The transverse-field Ising model on a 7-site fragment of the face-centred cubic lattice, at Γ = 1

With Pauli matrices on 7 sites, H = C − Γ Σ Xᵢ and C = Σ J ZᵢZⱼ over 12 bonds:
J = 1 on 4–6, 4–7, 6–7
J = −1 on 1–2, 1–4, 2–3, 2–4, 2–5, 2–6, 2–7, 3–7, 5–6
Bound the lowest energy E₀.

Bounds are rounded outwards (lower ones down, upper ones up), and the values g(b) are rounded down before they are summed. Errors come from the printed bounds.

C is least, −6, in 14 configurations, such as all up, which frustrates 4–6, 4–7, 6–7. So −6 − 7×1 = −13 ≤ E₀ ≤ −7, the energy with every X = 1. Give each site half of its bonds' energy, of size at most ½Σ|J|. Xᵢ anticommutes with that, so E₀ ≥ −3×√(1² + 1²) − 3×√(1² + 2²) − √(1² + 3²) ≥ −14.114. That ignores frustration. Sharing out only 0.3C, and bounding the rest by C's minimum, E₀ ≥ −0.7×6 − 3×√(1² + 0.3²) − 3×√(1² + 0.6²) − √(1² + 0.9²) ≥ −12.177.

No off-diagonal element is positive, so E₀ ≥ min Hψ/ψ over configurations, for any ψ > 0 (Barta). Take ψ = r^(C/2) with r = 0.712. If flipping site i raises C by 2bᵢ, then Hψ/ψ = Σ g(bᵢ) with g(b) = −b/2 − 0.712ᵇ, which is at least −3.131 at b = 6, −2.257 at 4, −1.507 at 2, −1 at 0, −0.973 at −2, −1.892 at −4, −4.676 at −6. The worst configuration at each value of C:
C | configurations | down spins of the worst | Hψ/ψ
−6 | 14 | {} | g(6) + 3g(2) + 3g(0) ≥ −10.652
−2 | 54 | {1} | g(4) + 2g(2) + 2g(0) + 2g(−2) ≥ −9.217
2 | 42 | {2,4} | g(2) + 4g(0) + g(−2) + g(−4) ≥ −8.372
6 | 18 | {2} | 3g(0) + 3g(−2) + g(−6) ≥ −10.595
So Barta's bound is E₀ ≥ −10.652.

The eigenvector certifies −9.55097 ≤ E₀ ≤ −9.55096. It has mean X ≈ 0.72, and weight ≈ 0.67 on the 14 minima of C. Optimized Barta and Rayleigh bounds, with sizes counted after symmetry, and errors from that upper end relative to the 2.55096 that it gains below −7:
  log ψ ∝ C (1 parameter): −10.648 (43%) and −9.470 (3.2%)
  a weight per bond (4 parameters): −10.070 (20%) and −9.519 (1.3%)
  + ZᵢZⱼ at distance 2 (6 parameters): −9.851 (12%) and −9.538 (0.51%)
  + any function of each bᵢ (12 parameters): −9.568 (0.67%) and −9.5505 (0.018%)
Minimizing ⟨H⟩ subject only to ⟨O†O⟩ ≥ 0 needs no enumeration. It gives −9.865 (12%; 21 moments) with O spanned by 1 and single Paulis, −9.865 (12%; 40 moments) with bond ZZ too and −9.5552 (0.17%; 163 moments, 0.2 s) with all bond strings.

The two simple lower bounds at other fields, each retuned, with wC shared out among the sites and the rest bounded by C's minimum:
Γ | w | anticommutation ≥ | r | Barta ≥ | E₀ ≤
0.25 | 0.1 | −7.56 | 0.55 | −6.99 | −6.59
3 | 0.9 | −24.53 | 0.8573 | −22.81 | −21.95
10 | 1 | −71.19 | 0.9516 | −70.60 | −70.29